Weighted clusters for the SU(3) Heisenberg model on the J₁–J₂–J₃ triangular lattice, J = (1, 0.5, 0.8)

SU(3) spins, each with three colours, sit on the infinite J₁–J₂–J₃ triangular lattice. Its 2D cell has one site (A), and A(1,0) is A shifted by (1,0) cells. Each cell's nine bonds form three symmetry classes:
class 1, J₁ = 1: A–A(1,0), A–A(0,1), A–A(1,−1) (first neighbours, making a connected net)
class 2, J₂ = 0.5: A–A(1,1), A–A(2,−1), A–A(1,−2) (second neighbours, making separate nets)
class 3, J₃ = 0.8: A–A(2,0), A–A(0,2), A–A(2,−2) (third neighbours, making separate nets)
H = Σ J Pᵢⱼ counts each bond once. Pᵢⱼ swaps two sites' colours. Bound the ground-state energy per site, e.

Bounds are rounded outwards (lower ones down, upper ones up), and a tiny safety margin can shift even round values. Gaps and percentages come from the printed numbers.

Let p₁, p₂, p₃ be the means of ⟨P⟩ over each class. Then e = 3p₁ + 1.5 p₂ + 2.4 p₃. The contents of Young diagrams with at most three rows show 6p₁ + 6p₃ ≥ −2 on a twelve-arm star, 6p₁ + 6p₂ + 6p₃ ≥ −2 on an 18-arm star and 12p₁ + 6p₂ + 3p₃ ≥ −1 on a 7-site simplex (A, A(1,0), A(−1,0), A(0,1), A(0,−1), A(1,−1), A(−1,1)). Multiplying by 11/60, 11/60 and 1/15 and summing gives e ≥ −0.8000.

Any state bounds e from above. These repeat a unit along the given cell vectors, perhaps with commuting or disjoint gates on top, so that interval arithmetic can evaluate them on the infinite lattice.
optimized unit | repeated by | e ≤
eleven unentangled spins | (5,−6) (1,1) | 1.4110
one 9-site cluster | (3,0) (0,3) | 0.8780
one 9-site cluster joined by three 3-site gates | (3,0) (0,3) | 0.8726

For Anderson's cluster bound, spread one cell's total couplings, 3 for p₁, 1.5 for p₂ and 2.4 for p₃, over the matching terms in a cluster, to make an operator W. Averaged over its symmetry copies, ⟨W⟩ = e in the ground state, so e ≥ λ for its lowest eigenvalue λ. The weights can be tuned, and other terms added with weights that cancel over equivalent places, since neither changes that average. These are five of 38 clusters tried with tuned weights, each the best trade-off of bound and simplicity in its size range, except III, picked as a weaker contrast:
I, a 5-site simplex: A, A(1,0), A(−1,0), A(0,−1), A(1,−2)
II, a 5-site simplex with two of its 30 neighbours: A, A(1,0), A(−1,0), A(0,−1), A(−1,1), A(1,−2), A(−1,2)
III, A with six of its 18 neighbours: A, A(1,0), A(−1,0), A(0,1), A(0,−1), A(1,−1), A(−1,1)
IV, a 5-site simplex with four of its 30 neighbours: A, A(1,0), A(−1,0), A(0,1), A(0,−1), A(1,−1), A(−1,1), A(1,1), A(−1,−1)
V, a 5-site simplex with six of its 30 neighbours: A, A(1,0), A(−1,0), A(0,1), A(0,−1), A(1,−1), A(−1,1), A(2,−1), A(−2,1), A(1,−2), A(−1,2)

The table has certified lower bounds on e, with the number of free weights in brackets. The gap is from a row's best bound to the best trial state's energy, relative to 1.4274, that state's depth below the infinite-temperature energy 2.3.
cluster | sites | bonds by class | equal weights | tuned weights | added pair terms | added three-site terms | gap | seconds
I | 5 | 5+2+3 | −1.8001 | −1.5681 (3) | none free | −1.5681 (4) | 171% | 0.2
II | 7 | 8+5+5 | −1.5042 | −1.0885 (8) | none free | −1.0034 (17) | 131% | 0.5
III | 7 | 12+6+3 | −1.9001 | −1.9001 (1) | none free | −1.8415 (2) | 190% | 0.4
IV | 9 | 16+8+7 | −1.1320 | −0.5038 (8) | none free | −0.3997 (22) | 89% | 2
V | 11 | 20+12+11 | −0.6775 | −0.3297 (11) | −0.3281 (12) | not run | 84% | 13
On V, tuned weights close 22% of the gap from −0.6775 and added pair terms 0.10%. The 5 sites of I beat the 7 of III by 0.2734.

Number the sites of V from 1 to 11. Each row's terms share its weight evenly.
for | terms | equal weight | mean in a ground state of that W | tuned weight
p₁ | 1–2, 1–3, 1–4, 1–5 | 0.6 | 0.406 | 0.75
p₁ | 1–6, 1–7 | 0.3 | −0.778 | 0.105
p₁ | 2–4, 3–5 | 0.3 | 0.183 | 0.5946
p₁ | 2–6, 3–7, 4–7, 5–6 | 0.6 | 0.296 | 0.8014
p₁ | 2–8, 3–9, 4–11, 5–10 | 0.6 | 0.217 | 0.5491
p₁ | 6–8, 6–10, 7–9, 7–11 | 0.6 | 0.230 | 0.1999
p₂ | 1–8, 1–9, 1–10, 1–11 | 0.5 | 0.016 | 0.1573
p₂ | 2–5, 3–4 | 0.25 | 0.314 | 0.6063
p₂ | 2–7, 3–6, 4–6, 5–7 | 0.5 | 0.251 | 0.6959
p₂ | 8–10, 9–11 | 0.25 | −0.267 | 0.0405
p₃ | 2–3, 4–5 | 24/55 | −0.889 | 0.6783
p₃ | 2–10, 3–11, 4–9, 5–8 | 48/55 | −0.468 | 0.826
p₃ | 2–11, 3–10, 4–8, 5–9 | 48/55 | −0.407 | 0.8361
p₃ | 6–7 | 12/55 | −0.836 | 0.0596
Equal weights let p₁ be −0.778 on 1–6 but 0.406 on the equivalent 1–2. Tuning gives these two terms the weights 0.053 and 0.19, and both means become 0.142 in a mixture of the tuned W's lowest states. For the Young diagrams [5,3,3], [7,2,2], [4,4,3], [6,3,2], [5,4,2], W's lowest levels are −0.3297, −0.3297, −0.3296, −0.3127, −0.2918, and no other sector goes below the least of them. With these rounded weights, interval Cholesky factorization proves W ≥ −0.3297, so e ≥ −0.3297.

That optimum still tells apart operators that the lattice makes equivalent. Added terms equalize the set below.
added terms | mean beforehand | weight
P on 2–9, 3–8, 4–10, 5–11 | 0.703 | 0.069
P on 6–9, 6–11, 7–8, 7–10 | 0.655 | −0.069
The 14 earlier weights are now 0.7386, 0.0995, 0.6075, 0.791, 0.5567, 0.2067, 0.1658, 0.6136, 0.655, 0.0656, 0.6606, 0.8378, 0.8467, 0.0549. With this rounding, W ≥ −0.3282, so e ≥ −0.3282, a gain of 0.0015. The table's −0.3281 comes from a separate certificate, with the weights tuned to seven decimals.

The best lower bound is the table's entry for V with added pair terms, whose certificate isn't printed. So −0.3281 ≤ e ≤ 0.8726, which is 0.5384 to 1.7391 below the unentangled state's 1.4110.
uncertified mean | optimum of cluster V | best trial state | difference × coefficient in e
p₁ | 0.1384 | −0.0558 | −0.5826
p₂ | 0.0901 | 0.4313 | 0.5118
p₃ | −0.3659 | 0.1638 | 1.2713
The last column adds up to 1.2005, which differs from cluster V's gap of 1.2007 owing to rounding.

Retuning cluster IV, without added terms, at other values of J₃ gives these bounds, beside its uncertified means:
J₃ | e ≥ | p₁ | p₂ | p₃
0.2 | −0.3001 | 0.33 | −1.00 | 0.33
0.4 | −0.1955 | −0.06 | 0.07 | −0.11
0.6 | −0.3153 | −0.12 | 0.37 | −0.27
1 | −0.7321 | −0.01 | 0.36 | −0.42
1.2 | −0.9910 | 0.03 | 0.35 | −0.44
1.6 | −1.5517 | 0.10 | 0.30 | −0.48
Used as a trial state at another J₃, the original ground state has energy e + (3p₃)(J₃ − 0.8), which can't be below that row's bound. Since e ≤ 0.8726, J₃ = 0.2 gives p₃ ≤ (−0.3001 − 0.8726)/(−1.8) ≤ 0.652.